32 spin-polarized electrons in a three-dimensional parabolic dot

N = 32 spin-polarized electrons have H = Σ½(pᵢ² + rᵢ²) + ΣV(rᵢⱼ) on ℝ³, in oscillator units, with V = 0.25/r for each of 496 pair distances r. This is Hooke's atom with ω = 16 in atomic units. E is the ground-state energy.

Bounds are rounded outwards (lower ones down, upper ones up), and the constants in the tangent bound in the safe direction. Gaps come from the printed numbers.

Filling shells gives 1 × 1.5 + 3 × 2.5 + 6 × 3.5 + 10 × 4.5 + 12 × 5.5 = 141 for V = 0, of which 139.5 is internal. Keeping fractions x of the internal kinetic energy and y of the trap leaves 139.5√(xy).

Tangent: convexity in r² gives 1/r ≥ 3/(2 × 3.2) − r²/(2 × 3.2³). Over 496 pairs that uses 32 × 0.25/3.2³ ≤ 0.24415 of the trap, so E ≥ 1.5 + 139.5√0.75585 + 186/3.2, at least 180.90.

Pairs: give them 0.02 of the kinetic energy and 0.25 of the trap, as 0.04p²/32 + 0.25r²/64 + 0.25/r each. Its levels are certified to be at least 0.1222 in odd states. So E ≥ 1.5 + 139.5√(0.98 × 0.75) + 496 × 0.1222 ≥ 181.70. Giving them everything, as Hall and Post do, yields 137.75.

Onsager: centre a countercharge 32 on the centre of mass, ρ = 0, filling a ball of radius 3.1. Its potential is at least 48(1 − ρ²/28.83)/3.1, and its self-energy is 614.4/3.1. Spreading each electron in a ball of radius 3.1/∛32 costs at most 0.9∛32/3.1. As field energy is positive, ΣV + 0.26854 × ½Σρᵢ² ≥ 0.25 × (297.290 − 29.495) up to rounding, so E ≥ 1.5 + 139.5√0.73146 + 66.949, at least 187.75.

From above, average the C(15, 12) determinants of least quanta at internal frequency Ω. By relative quanta q, with 1/r in units of √(Ω/2π):
q | pairs | ⟨1/r⟩ | product
1 | 1329/8 | 4/3 | 221.500
3 | 1535/8 | 1 | 191.875
5 | 879/8 | 5/6 | 91.563
7 | 225/8 | 35/48 | 20.508
The sum is 525.446, so the energy is 1.5 + 69.75(Ω + 1/Ω) + 52.406√Ω, and Ω = 0.84 gives E ≤ 191.16.

Relative to the shift 191.16 − 141, the gaps are 20% for the tangent, 19% for pairs and 6.8% for Onsager, so 187.75 ≤ E ≤ 191.16.

For other N:
N | free | tangent point | tangent bound | radius | Onsager | Ω | upper
16 | 57 | 2.85 | 67.76 | 2.75 | 69.02 | 0.89 | 70.37
31 | 135.5 | 3.2 | 173.07 | 3.05 | 179.45 | 0.85 | 182.73
33 | 146.5 | 3.25 | 188.80 | 3.1 | 196.15 | 0.84 | 199.68
64 | 354 | 3.7 | 497.38 | 3.5 | 527.43 | 0.79 | 535.98